Flux 0 or π in the Hubbard model on the sawtooth chain

Spin-½ electrons move on an infinite one-dimensional lattice with sites A and B in each cell. Each cell's bonds, with the far end's cell offset in brackets, are of two types:
  α (base): A–A(1), with t = 1
  β (teeth): A–B, B–A(1), with t = 2
Coordination numbers are 4 for A, and 2 for B.

  H = −Σ_bonds t T_ij + Σ_sites U d_i,

with T_ij = Σ_σ (c†_iσ c_jσ + h.c.), n_i = n_i↑ + n_i↓ and d_i = n_i↑ n_i↓. Here U = 8. In a second model t has the opposite sign on A–A(1), in every cell. Which has the lower ground-state energy per site e, at n = 1/4, 1/2, 1, 5/4 and 3/2 electrons per site?

Bounds are rounded outwards (lower ones down, upper ones up). Gaps come from the printed numbers.

Only the product of signs around a ring matters. The mean diagonal element of the k-th power of the matrix −t_ij sums closed walks of k steps. For k = 2 to 5 it is 9, −12, 131 and −380 in the first model, and 9, 12, 131 and 380 in the second, so rings of three sites tell them apart.

Lower bounds come from Anderson's argument. In a symmetry-averaged state equivalent terms have equal means, so one cell of H − μ Σ n_i has the same mean as any cluster operator h with the same total coefficient for each type of term. That mean is at least the lowest level of h over all particle numbers. In the second model the symmetries may change signs of c, so within a type a hopping on a reversed bond counts with a minus sign. The coefficients are optimized on the sites A0 B0 A1 B1, and then on A0 B0 A1 B1 A2 B2 A3, there with T_ij and S_i·S_j allowed on further pairs (S_i the spin at i), in 1 s a point. Sites are named by position, so B1 is site B of cell 1. Upper bounds are from matrix-product states of bond dimension up to 56. The gap between the two is given relative to the energy that the upper bound gains over uncorrelated sites, filled at random so as to minimize just the on-site terms.

For the first model at n = 1, with sites numbered from 1 as listed, the coefficients on four sites, at μ = 5.59, round to
  h = −T_13 − 1.32 T_12 − 2 T_23 − 0.68 T_34 + 1.68 d_1 + 6.32 d_3 + 8.31 d_2 − 0.31 d_4 − 1.65 n_1 − 3.94 n_3 − 5.9 n_2 + 0.31 n_4.
With 0, 1, 2, … electrons the lowest levels are about 0.00, −7.62, −12.97, −13.907, −13.906, −13.83, −13.27, −10.82, −6.36. The proved minimum gives e ≥ [−13.9071 + 5.59 × 2]/2 ≥ −1.364. A separate certificate, not shown, has less rounded coefficients, and its own minimum over all particle numbers gives −1.363.

For the second, the coefficients on four sites, at μ = 2.3, round to
  h = T_13 − 1.35 T_12 − 2 T_23 − 0.65 T_34 + 1.78 d_1 + 6.22 d_3 + 8.41 d_2 − 0.41 d_4 − 0.02 n_1 − 2.28 n_3 − 2.41 n_2 + 0.11 n_4.
The levels are about 0.00, −4.41, −6.80, −7.329, −7.326, −7.321, −6.31, −0.91, 6.80. The proved minimum gives e ≥ [−7.3286 + 2.3 × 2]/2 ≥ −1.365. A separate certificate with less rounded coefficients gives −1.363.

The table's other lower bounds, including all those on 7 sites, come from separate certificates that are not shown. Unless stated otherwise, what follows uses the better lower bound in each row.
n | model | lower bound, 4 sites | lower bound, 7 sites | upper bound | uncorrelated sites | gap
1/4 | first | −1.281 | −1.210 | −1.154 | 0 | 4.9%
1/4 | second | −0.781 | −0.764 | −0.757 | 0 | 0.92%
1/2 | first | −2.207 | −1.901 | −1.820 | 0 | 4.5%
1/2 | second | −1.415 | −1.363 | −1.355 | 0 | 0.59%
1 | first | −1.363 | −1.239 | −1.188 | 0 | 4.3%
1 | second | −1.363 | −1.239 | −1.188 | 0 | 4.3%
5/4 | first | 0.375 | 0.485 | 0.506 | 2.000 | 1.4%
5/4 | second | −0.099 | 0.073 | 0.147 | 2.000 | 4.0%
3/2 | first | 2.585 | 2.637 | 2.645 | 4.000 | 0.59%
3/2 | second | 1.793 | 2.099 | 2.180 | 4.000 | 4.5%

The second energy minus the first lies, at
  n = 1/4: between −0.764 + 1.154 = 0.39 and −0.757 + 1.210 = 0.453, so the first model is lower.
  n = 1/2: between −1.363 + 1.820 = 0.457 and −1.355 + 1.901 = 0.546, so the first model is lower.
  n = 1: between −1.239 + 1.188 = −0.051 and −1.188 + 1.239 = 0.051, so these bounds do not decide. The energies are in fact equal: up to signs of c the second model reverses every t, and so does particle–hole conjugation.
  n = 5/4: between 0.073 − 0.506 = −0.433 and 0.147 − 0.485 = −0.338, so the second model is lower.
  n = 3/2: between 2.099 − 2.645 = −0.546 and 2.180 − 2.637 = −0.457, so the second model is lower.
The 4-site bounds already decide n = 1/4, 1/2, 5/4 and 3/2. By continuity the two energies cross between n = 1/2 and 5/4.